Ising model on the stuffed honeycomb lattice, with J₁, J₁′, J₂′, J₃, J₃′ and J₄

The infinite stuffed honeycomb lattice consists of the integer points (x, y), of type A where x − y is divisible by 3 and B elsewhere, with metric R² = x² + xy + y². Each site has a spin σ = ±1, and H = Σ J σᵢσⱼ, counting each pair once, with couplings labelled by symmetry class.

class | R² | example | pairs per site
1 | 1 | (0,0) to (1,0), A–B | 2
1′ | 1 | (1,0) to (0,1), B–B | 1
2′ | 3 | (0,0) to (1,1), A–A | 1
3 | 4 | (0,0) to (2,0), A–B | 2
3′ | 4 | (−1,0) to (1,0), B–B | 1
4 | 7 | (0,0) to (2,1), A–B | 4

Bound the ground-state energy per site, E₀, for (J₁, J₁′, J₂′, J₃, J₃′, J₄) = (10, 4, 3, 1, 1, −1), (−10, 6, 1, 2, 4, 1) and (−10, 1, 4, −3, 6, 4).

With spatial averages C = ⟨σᵢσⱼ⟩, the energy per site is E = 2J₁C₁ + J₁′C₁′ + J₂′C₂′ + 2J₃C₃ + J₃′C₃′ + 4J₄C₄. An inequality that holds in every state of a small cluster can be averaged over all the cluster's symmetry images. That makes it a linear constraint on these moments in any configuration, periodic or not. Below, a, b, c, … are the values on a cluster's sites, in order, and brackets give the classes of their pairs. Each step adds a constraint that the last optimum violates, and minimizes E again. The steps were picked from a wider search, with the final certificate known.

For (10, 4, 3, 1, 1, −1), E = 20C₁ + 4C₁′ + 3C₂′ + 2C₃ + C₃′ − 4C₄. Term by term, E ≥ −34 at the moments (C₁, C₁′, C₂′, C₃, C₃′, C₄) = (−1, −1, −1, −1, −1, 1).
On the equilateral triangle a (0,0), b (1,0), c (0,1) [ab, ac in class 1; bc in 1′], ⟨(a+b+c)²⟩ = 3 + 4C₁ + 2C₁′ ≥ 1, as the sum is odd, so L₁ = 1 + 2C₁ + C₁′ ≥ 0. It was −2 at the last optimum; now linear programming gives E ≥ −26 at (−1, 1, −1, −1, −1, 1).
On the triangle a (0,0), b (1,0), c (1,1) [ab, bc in 1; ac in 2′], (a+b+c)² ≥ 1 gives L₂ = 1 + 2C₁ + C₂′ ≥ 0. It was −2; now E ≥ −20 at (−1, 1, 1, −1, −1, 1).
On (−1,0), (0,0), (1,1) [ab in 1; bc in 2′; ac in 4], (a+b−c)² ≥ 1 gives L₃ = 1 + C₁ − C₂′ − C₄ ≥ 0. It was −2; now E ≥ −16 at (−1/3, −1/3, −1/3, −1, −1, 1).
On (0,0), (2,0), (1,1) [bc in 1; ac in 2′; ab in 3], (a+b+c)² ≥ 1 gives L₄ = 1 + C₁ + C₂′ + C₃ ≥ 0. It was −2/3; now E ≥ −44/3 at (−1/3, −1/3, −1/3, −1/3, −1, 1).
On (−1,0), (0,0), (1,0) [ab, bc in 1; ac in 3′], (a+b+c)² ≥ 1 gives L₅ = 1 + 2C₁ + C₃′ ≥ 0. It was −2/3; now E ≥ −14 at (−1/3, −1/3, −1/3, −1/3, −1/3, 1).
On (0,0), (2,1), (−1,2) [ac in 2′; ab, bc in 4], (a−b+c)² ≥ 1 gives L₆ = 1 + C₂′ − 2C₄ ≥ 0. It was −4/3; now E ≥ −13 at (−1/2, 0, 0, −1/2, 0, 1/2).
On a (2,−1), b (0,0), c (1,0), d (0,1), e (1,1) [ac, bc, bd, ce, de in 1; cd in 1′; ab, ae, be in 2′; ad in 3], ⟨(a+b+c+d+e)²⟩ = 5 + 10C₁ + 2C₁′ + 6C₂′ + 2C₃ ≥ 1, so L₇ = 2 + 5C₁ + C₁′ + 3C₂′ + C₃ ≥ 0. It was −1; now E ≥ −11 at (−1/2, 0, 0, 1/2, 0, 1/2).
On a (0,0), b (1,0), c (2,0), d (1,1), e (2,1), f (0,2), g (1,2) [ab, bd, cd, de, df, dg in 1; bc, ce, eg, fg in 1′; be, bf, cg, ef in a further class 2, with R² = 3; ad in 2′; ac, af in 3; bg, cf in 3′; ae, ag in 4], ⟨(c+2d+e+f+g−2a−b)²⟩ = 13 + 16C₁ + 4C₁′ − 8C₂′ − 8C₃ − 8C₄ ≥ 1, so L₈ = 3 + 4C₁ + C₁′ − 2C₂′ − 2C₃ − 2C₄ ≥ 0. It was −1; now E ≥ −164/15 at (−2/5, −1/5, 1/15, 0, −1/5, 8/15).
On a (0,0), b (1,0), c (2,0), d (0,1), e (1,1), f (2,1), g (−1,2), add these lines, whose means follow the arrows:
  ab + ad + be + ce + dg + ef → 6C₁
  bc + bd → 2C₁′
  −eg → −C₂′
  ac → C₃
  −df → −C₃′
  −(af + cg + fg) → −3C₄
Over 2⁷ states the least sum is −4, so L₉ = 4 + 6C₁ + 2C₁′ − C₂′ + C₃ − C₃′ − 3C₄ ≥ 0. It was −4/15; now E ≥ −32/3 at (−2/3, 1/3, 1/3, 0, 1/3, 0).
The certificate is E + 32/3 = (1/3)L₃ + 2L₅ + (5/3)L₇ + (1/3)L₈ + L₉, in which no term is negative. From above, a search of periodic cells suggests σ = −1 only where x − y ≡ 0, 2, 4, 5, 7, 9 mod 12 (12-site cell). Per cell 20 of 24, 4 of 12, 4 of 12, 12 of 24, 4 of 12 and 24 of 48 pairs are antiparallel, which matches the optimum, so E₀ = −32/3.
Relative to the ordering energy (a uniformly random configuration’s energy minus this one’s), 32/3, the gap went 219%, 144%, 88%, 50%, 38%, 31%, 22%, 3.1%, 2.5%, 0, and dropping one constraint reopens it to 0.37% (L₃), 13% (L₅), 13% (L₇), 3.1% (L₈) or 2.5% (L₉). The simpler choice of σ = −1 on type A and σ = +1 on type B has moments (−1, 1, 1, −1, 1, −1), so the certificate's nonzero term is L₈ = 2, and it lies (1/3)·2 = 2/3 above the lower bound.

For (−10, 6, 1, 2, 4, 1), E = −20C₁ + 6C₁′ + C₂′ + 4C₃ + 4C₃′ + 4C₄. With L₁ to L₉, E ≥ −39 at (1, −1, −1, −1, −1, −1).
On the sites of L₁, (b+c−a)² ≥ 1 gives L₁₀ = 1 − 2C₁ + C₁′ ≥ 0. It was −2; now E ≥ −27 at (1, 1, −1, −1, −1, −1).
On the sites of L₅, (a−b+c)² ≥ 1 gives L₁₁ = 1 − 2C₁ + C₃′ ≥ 0. It was −2; now E ≥ −19 at (1, 1, −1, −1, 1, −1).
On the sites of L₆, (a+b+c)² ≥ 1 gives L₁₂ = 1 + C₂′ + 2C₄ ≥ 0. It was −2; now E ≥ −17 at (1, 1, 1, −1, 1, −1).
On (0,0), (1,0), (2,0) [ab in 1; bc in 1′; ac in 3], (a−b+c)² ≥ 1 gives L₁₃ = 1 − C₁ − C₁′ + C₃ ≥ 0. It was −2, but (1/3, −1/3, 1, −1, −1/3, −1) still reaches −17.
On (0,0), (2,0), (0,2) [ab, ac in 3; bc in 3′], (a+b+c)² ≥ 1 gives L₁₄ = 1 + 2C₃ + C₃′ ≥ 0. It was −4/3; now E ≥ −15 at (1/2, 0, 1, −1/2, 0, −1).
On (0,0), (2,1), (1,2) [bc in 1′; ab, ac in 4], (a+b+c)² ≥ 1 gives L₁₅ = 1 + C₁′ + 2C₄ ≥ 0. It was −1; now E ≥ −14 at (1/2, 0, 0, −1/2, 0, −1/2).
On a (2,−1), b (0,0), c (2,0), d (0,1), e (1,1), f (2,1), g (0,2), add:
  −(ac + bd + ce + de) − 2(ef + eg) → −8C₁
  cf + dg → 2C₁′
  −(ae + be) → −2C₂′
  2(ad + bc) + af + bg → 6C₃
  cg + df → 2C₃′
  ag + bf → 2C₄
  2fg − 2cd → 0, in class 2
Over 2⁷ states the least sum is −6, so L₁₆ = 3 − 4C₁ + C₁′ − C₂′ + 3C₃ + C₃′ + C₄ ≥ 0. It was −1; now E ≥ −40/3 at (1/2, 0, −2/3, −1/2, 0, −1/6).
On the sites of L₇, ⟨(a+b−c−d+e)²⟩ = 5 − 10C₁ + 2C₁′ + 6C₂′ − 2C₃ ≥ 1, so L₁₇ = 2 − 5C₁ + C₁′ + 3C₂′ − C₃ ≥ 0. It was −2; now E ≥ −87/7 at (2/7, −3/7, −1/7, −2/7, −3/7, −2/7).
On a (2,−1), b (0,0), c (1,0), d (2,0), e (0,1), f (1,1), g (2,1), k (0,2), l (1,2), add:
  −(ac + bc + df + ef) − 2(fg + fk + fl) → −10C₁
  dg + ek + gl + kl → 4C₁′
  2ab − 2(af + bf) → −2C₂′
  2(ag + bk) + ae + bd → 6C₃
  dk + eg → 2C₃′
  2(ak + al + bg + bl) → 8C₄
  2gk − (cg + ck) → 0, in class 2
Over 2⁹ states the least sum is −8, so L₁₈ = 4 − 5C₁ + 2C₁′ − C₂′ + 3C₃ + C₃′ + 4C₄ ≥ 0. It was −4/7; now E ≥ −107/9 at (1/3, −1/3, −1/9, −1/3, −1/3, −1/9).
The certificate is E + 107/9 = (19/6)L₁₀ + (20/9)L₁₁ + (11/18)L₁₄ + (2/9)L₁₆ + (13/18)L₁₇ + (17/18)L₁₈. Take σ = −1 only where 4x − y ≡ 0, 1, 2, 5, 6, 11, 14, 15, 17 mod 18 (18-site cell). Per cell 12 of 36, 12 of 18, 10 of 18, 24 of 36, 12 of 18 and 40 of 72 pairs are antiparallel, which matches the optimum, so E₀ = −107/9.
Relative to the ordering energy, 107/9, the gap went 228%, 127%, 60%, 43%, 43%, 26%, 18%, 12%, 4.5%, 0, and dropping one constraint reopens it to 27% (L₁₀), 26% (L₁₁), 3.7% (L₁₄), 0.93% (L₁₆), 12% (L₁₇) or 4.5% (L₁₈). For general couplings the multipliers are (3J₁ + 9J₁′ − J₂′ − 3J₃ + 3J₃′ − 10J₄)/6 on L₁₀, (15J₃′ + 2J₄ − 3J₁ − 3J₁′ − 4J₂′ − 15J₃)/18 on L₁₁, (12J₁ + 12J₁′ + 7J₂′ + 6J₃ + 12J₃′ − 8J₄)/18 on L₁₄, (6J₃ − 6J₁ − 6J₁′ − 2J₂′ − 6J₃′ − 8J₄)/9 on L₁₆, (5J₂′ + 3J₃ + 2J₄ − 3J₁ − 3J₁′ − 3J₃′)/18 on L₁₇ and (3J₁ + 3J₁′ + J₂′ − 3J₃ + 3J₃′ + 22J₄)/18 on L₁₈. Varying J₄ alone, the proof holds for 5/22 ≤ J₄ ≤ 5/4. Above 5/4 the structure is beaten by σ = +1 only where 4x − y ≡ 0, 1, 3, 4, 7, 10, 15, 16, 19, 20 mod 21 (21-site √7×√7 cell), with moments (2/7, −3/7, −1/7, −2/7, −3/7, −1/7).

For (−10, 1, 4, −3, 6, 4), E = −20C₁ + C₁′ + 4C₂′ − 6C₃ + 6C₃′ + 16C₄. With L₁ to L₁₈, E ≥ −31 at (1, 1, 1, 1, 1, −1).
On a (0,0), b (1,0), c (2,0), d (3,0), e (0,1), f (1,1), g (2,1), k (0,2), l (1,2), m (0,3), add:
  −(bf + cf + ef + fg + fk + fl) → −6C₁
  bc + ek + gl − (be + cg + kl) → 0, in class 1′
  −(ac + ak + bd + dl + em + gm) → −6C₃
  bl + ck + eg → 3C₃′
  ag + al + bm + cm + de + dk → 6C₄
Over 2¹⁰ states the least sum is −7, so L₁₉ = 7 − 6C₁ − 6C₃ + 3C₃′ + 6C₄ ≥ 0. It was −8; now E ≥ −58/3 at (7/12, 1/2, 1/6, 1/12, 1/6, −7/12).
On a (1,−2), b (2,−2), c (0,−1), d (1,−1), e (2,−1), f (3,−1), g (0,0), k (1,0), l (2,0), m (3,0), o (−1,1), p (0,1), r (1,1), s (2,1), t (−1,2), u (0,2), add:
  −2(be + cg + de + dg + ef + el + go + gp + lr + pr + rs + ru) − 3(ab + ac + fm + ms + ot + tu) − 4(ek + gk + kr) → −54C₁
  bd + cd + fl + ls + op + pu → 6C₁′
  2(ae + ag + em + gt + mr + rt) → 12C₂′
  −2(dr + ep + gl) − 3(bg + ce + es + fr + gu + or) − 4(ak + km + kt) → −36C₃
  bl + cp + df + do + lu + ps → 6C₃′
  4(af + ao + bm + br + cr + ct + eo + eu + fg + gs + mu + st) + 3(al + ap + dm + dt + lt + mp) → 66C₄
  2(bc + dl + dp + fs + lp + ou) − 4(bf + co + su) → 0, in class 2
Over 2¹⁶ states the least sum is −56, so L₂₀ = 28 − 27C₁ + 3C₁′ + 6C₂′ − 18C₃ + 3C₃′ + 33C₄ ≥ 0. It was −11/2; now E ≥ −677/39 at (20/39, 27/65, 1/39, −14/195, 1/39, −20/39).
On the sites of L₂₀, add:
  −2(ab + ac + be + cg + de + dg + ef + el + fm + go + gp + lr + ms + ot + pr + rs + ru + tu) − 4(ek + gk + kr) → −48C₁
  2(bd + cd + fl + ls + op + pu) − 2(dk + kl + kp) → 6C₁′
  2(ae + ag + em + gt + mr + rt) → 12C₂′
  2(dr + ep + gl) − (bg + ce + es + fr + gu + or) − 4(ak + km + kt) → −12C₃
  4(af + al + ao + ap + bm + br + cr + ct + dm + dt + eo + eu + fg + gs + lt + mp + mu + st) → 72C₄
  2(bc + dl + dp + fs + lp + ou) − (bk + ck + fk + ko + ks + ku) − 2(bf + co + su) → 0, in class 2
Over 2¹⁶ states the least sum is −50, so L₂₁ = 25 − 24C₁ + 3C₁′ + 6C₂′ − 6C₃ + 36C₄ ≥ 0. It was −256/65; now E ≥ −979/57 at (22/57, 47/57, −5/57, 4/19, −13/57, −26/57).
On the sites of L₂₀, add:
  2(ad + lm + pt) − 4(be + cg + de + dg + ef + el + go + gp + lr + pr + rs + ru) − 5(ab + ac + fm + ms + ot + tu) − 8(ek + gk + kr) → −96C₁
  2(bd + cd + fl + ls + op + pu) − 2(dk + kl + kp) → 6C₁′
  4(ae + ag + em + gt + mr + rt) + 2(eg + er + gr) → 30C₂′
  −4(bg + ce + es + fr + gu + or) − 8(ak + km + kt) → −48C₃
  2(bl + cp + df + do + lu + ps) → 12C₃′
  6(af + ao + bm + br + cr + ct + eo + eu + fg + gs + mu + st) + 4(al + ap + dm + dt + lt + mp) → 96C₄
  4(bc + dl + dp + fs + lp + ou) − (bk + ck + fk + ko + ks + ku) − 6(bf + co + su) → 0, in class 2
Over 2¹⁶ states the least sum is −88, so L₂₂ = 44 − 48C₁ + 3C₁′ + 15C₂′ − 24C₃ + 6C₃′ + 48C₄ ≥ 0. It was −32/19; now E ≥ −359/21 at (2/7, 1/7, −1/21, 4/21, −3/7, −10/21).
The certificate is E + 359/21 = (33/7)L₁₁ + (11/7)L₁₂ + (1/7)L₁₉ + (4/21)L₂₀ + (2/21)L₂₁ + (1/21)L₂₂. Take σ = +1 only at (1,−1), (−1,0), (0,0), (2,0), (−1,1), (0,1), (1,1), (0,2), (1,2), (2,2), (0,3), (1,3), (1,4), with periods (3,3), (−3,6) (27-site 3×3 cell). Per cell 20 of 54, 12 of 27, 14 of 27, 22 of 54, 20 of 27 and 80 of 108 pairs are antiparallel, and the moments are (7/27, 1/9, −1/27, 5/27, −13/27, −13/27), so −359/21 ≤ E₀ ≤ −457/27. The gap, (4/21)·(4/9) + (2/21)·(4/9) + (1/21)·(8/9) = 32/189, comes from L₂₀ = 4/9, L₂₁ = 4/9 and L₂₂ = 8/9. The search did not close it.
Relative to the ordering energy, 457/27, the gap went 83%, 14%, 2.6%, 1.5%, 1.0%, and dropping one constraint widens it to 17% (L₁₁), 7.0% (L₁₂), 1.6% (L₁₉), 1.2% (L₂₀), 2.6% (L₂₁) or 1.5% (L₂₂). The simpler choice of σ = +1 only where x − y ≡ 0, 1, 2, 3 mod 9 (9-site cell) has moments (1/3, 5/9, 1/9, −1/9, −1/3, −5/9), so the certificate's nonzero terms are L₁₉ = 4/3, L₂₀ = 4 and L₂₂ = 16/3, and it lies (1/7)·(4/3) + (4/21)·4 + (1/21)·(16/3) = 76/63 above the lower bound.

The searches whose results were kept took 2 s.